Ground-state bootstrap of a pair of quartic oscillators

On the whole of ℝ², with ħ = 1, H = 0.125p_x² + 0.5p_y² + V and
  V = (x⁴ + y⁴) + 3(x² − y²)².
Bound the ground energy E₀ on both sides.

Bounds, including derived ones, are rounded outwards (lower ones down, upper ones up). Widths and growth factors come from the printed numbers, and keep two significant digits.

Expanded, V = 4x⁴ − 6x²y² + 4y⁴. The ground state is invariant under y → −y and x → −x. The partial derivatives of V are
  V_x = 16x³ − 12xy²
  V_y = −12x²y + 16y³
Stationarity, ⟨[H, O]⟩ = 0, gives
  O = xp_x: ⟨p_x²⟩ = 64⟨x⁴⟩ − 48⟨x²y²⟩
  O = yp_y: ⟨p_y²⟩ = −12⟨x²y²⟩ + 16⟨y⁴⟩
So E₀ = ⟨ε⟩, with ε = 12x⁴ − 18x²y² + 12y⁴.

Every state has ⟨O†O⟩ ≥ 0, and the ground state also has ⟨O†[H, O]⟩ ≥ 0, as O cannot lower its energy. For O = ∂_x + W, with a polynomial W, these are ⟨P⟩ ≥ 0 and ⟨N⟩ ≥ 0, where
  P = 4xV_x + W² − W_x, N = ½V_xx − 2WV_x + 0.125W_x² + 0.5W_y², and likewise in the other variables, with their own ⟨p²⟩ from above as the first term of P.

From below:
  O = ∂_x + 1.6x: P₁ = 64x⁴ − 48x²y² + 2.56x² − 1.6
  O = ∂_y + 1.4y: P₂ = −12x²y² + 16y⁴ + 1.96y² − 1.4
  ε − 0.125P₁ − 0.5P₂ = 4x⁴ − 6x²y² + 4y⁴ − 0.32x² − 0.98y² + 0.9
This equals 0.66 + vᵀGv, where the positive pivots of G's Gaussian elimination show that it is a sum of squares:
  v = (y², x², 1), G = [4, −3, −0.49; −3, 4, −0.16; −0.49, −0.16, 0.24], pivots ≈ 4.0, 1.8, 0.021
Hence E₀ ≥ 0.66.

From above:
  O = ∂_x + 9.5x: N₃ = −304x⁴ + 228x²y² + 24x² − 6y² + 11.28125
  O = ∂_y + 5.1y: N₄ = 122.4x²y² − 163.2y⁴ − 6x² + 24y² + 13.005
  −ε − 0.05N₃ − 0.1N₄ = 3.2x⁴ − 5.64x²y² + 4.32y⁴ − 0.6x² − 2.1y² − 1.8645625
This equals −2.9 + vᵀGv:
  v = (y², x², 1), G = [4.32, −2.82, −1.05; −2.82, 3.2, −0.3; −1.05, −0.3, 1.0354375], pivots ≈ 4.3, 1.4, 0.066
Hence E₀ ≤ 2.9.

Give weight 1 to x and y and weight 2 to each momentum. Both conditions, for all O up to a total weight, and stationarity, for products of two such O, form a semidefinite program in the moments. Its least and greatest ⟨H⟩ bound E₀, and its duals are checked exactly. The width between the bounds is relative to the zero-point energy, E₀ − min V ≈ 1.33.

constraints | free moments | lower | upper | width | seconds
⟨V⟩ with position moments only | 5 | 0 | none | — | 0.03
weight 2, without ⟨O†[H, O]⟩ ≥ 0 | 5 | 0.68 | none | — | 0.03
weight 2 (8 operators) | 5 | 0.68 | 2.82 | 1.6 | 0.05
weight 3 (16 operators) | 10 | 1.3192 | 1.44 | 0.091 | 0.06
weight 4 (30 operators) | 16 | 1.32877 | 1.3326 | 0.0029 | 0.1
weight 5 (50 operators) | 25 | 1.3289362 | 1.328960 | 1.8×10⁻⁵ | 0.3
weight 6 (80 operators) | 35 | 1.32893762 | 1.32893780 | 1.4×10⁻⁷ | 0.9

Trial states give E₀ ≤ 1.340 (Hartree product) and E₀ ≤ 1.32893765 (44 oscillator states a variable). The bootstrap's upper bound passes the first at weight 4.

With constraints left out at weight 4, each bound's distance from the opposite end of the best interval, [1.32893762, 1.32893765], grows by the factor in brackets:

restriction | lower | upper
momenta appear in no product | 1.311 (×110) | 2.82 (×410)
no product of two momenta | 1.3270 (×12) | 1.3341 (×1.4)
no O above weight 2 mixes variables | 1.316 (×77) | 1.390 (×17)
⟨O†O⟩ only to weight 3 | 1.3199 (×54) | 1.378 (×13)
no O of weight 4 acts on x | 1.3234 (×33) | 1.389 (×16)

The same constraints bound other means. The further columns are uncertified.

mean of | certified at weight 4 | a loose optimum at weight 2, without ⟨O†[H, O]⟩ ≥ 0 | Hartree product state
x² | [0.1423, 0.1446] | 0.3074 | 0.14
y² | [0.1988, 0.2004] | 0.35 | 0.20
x²y² | [0.03225, 0.03298] | 0.11 | 0.028
x⁴ | [0.05322, 0.05382] | 0.09448 | 0.050
p_x² | [1.853, 1.867] | 0.81 | 1.89

The loose optimum has ⟨x⁴⟩/⟨x²⟩² = 1.00, as if |x| took a single value, while the true ratio is in [2.54, 2.66]. The covariance of x² and y² is in [0.0032, 0.0047], so they are correlated. O = x − 0.24x³ + 0.05xy² has zero mean, ⟨O[H, O]⟩ ≤ 0.1053 and ⟨O²⟩ ≥ 0.1214, so E₁ − E₀ ≤ 0.868 (diagonalization gives 0.852).